Ground-state phase diagram of the 4-state Potts model on the honeycomb lattice

The infinite honeycomb lattice consists of the integer points (x, y) with x − y not divisible by 3, with metric R² = x² + xy + y². Each site has one of 4 colours s, and H = Σ J δ(sᵢ, sⱼ), counting each pair once, with couplings labelled by symmetry class.

class | R² | example | pairs per site
1 | 1 | (1,0) to (0,1) | 3/2
4 | 7 | (−2,0) to (0,1) | 3

Bound the ground-state energy per site, E₀, for all real J₁ and J₄.

With spatial averages P = ⟨δ(sᵢ, sⱼ)⟩, the energy per site is E = (3/2)J₁P₁ + 3J₄P₄. An inequality that holds in every state of a small cluster can be averaged over all the cluster's symmetry images. That makes it a linear constraint on these moments in any configuration, periodic or not. Below, a, b, c, … are the values on a cluster's sites, in order, and brackets give the classes of their pairs.

On the parallelogram a (2,0), b (1,0), c (0,1), d (−1,1) [ab, bc, cd in class 1; da in 4], one of a = b, b = c, c = d, d ≠ a must fail. Their failure rates obey 3(1 − P₁) + (P₄) ≥ 1, or L₁ = 2 − 3P₁ + P₄ ≥ 0.
On the 4-site cluster a (1,0), b (0,−2), c (−1,1), d (2,0) [da in 1; ab, bc, cd in 4], one of a = b, b = c, c = d, d ≠ a must fail. Their failure rates obey 3(1 − P₄) + (P₁) ≥ 1, or L₂ = 2 + P₁ − 3P₄ ≥ 0.

These, with the obvious P₁ ≥ 0 and P₄ ≥ 0, enclose a polygon with 4 vertices. As E is linear, its least value at a vertex bounds E₀ from below.

vertex | k with Lₖ = 0 | P₁ | P₄ | E
I | 1, 2 | 1 | 1 | (3J₁ + 6J₄)/2
II | – | 0 | 0 | 0
III | 2 | 0 | 2/3 | 2J₄
IV | 1 | 2/3 | 0 | J₁

Periodic structures realize these:
I: colour 1 everywhere.
II: colour 1 where x − y ≡ 2 mod 3; otherwise colour 2 (2-site cell).
III: colour 1 where x − y ≡ 1, 5 mod 9; colour 2 for 2, 7; otherwise colour 3 (6-site cell).
IV: colour 1 at (0,−1), (1,−1), (−1,0), (1,0), (−1,1), (0,1); colour 2 at (2,0), (4,0), (2,1), (3,1), (0,5), (1,5); otherwise colour 3, with periods (3,3), (−3,6) (18-site 3×3 cell).

As all 4 are realized, the bound is always exact. A realized vertex is a ground state wherever no adjacent vertex (in brackets) is lower:
I: 3J₁ + 2J₄ ≤ 0 (III), J₁ + 6J₄ ≤ 0 (IV).
II: J₄ ≥ 0 (III), J₁ ≥ 0 (IV).
III: 3J₁ + 2J₄ ≥ 0 (I), J₄ ≤ 0 (II).
IV: J₁ + 6J₄ ≥ 0 (I), J₁ ≤ 0 (II).

The last table starts from the box in which each moment has its own range, and admits the Lₖ by cluster size. It counts the region's vertices and those that a structure realizes. The searches whose results were kept took under 0.01 s, with candidate clusters and inequalities already listed.

inequalities | vertices | realized | relative area
none | 4 | 2 | 1.50
up to 4 sites | 4 | 4 | 1.00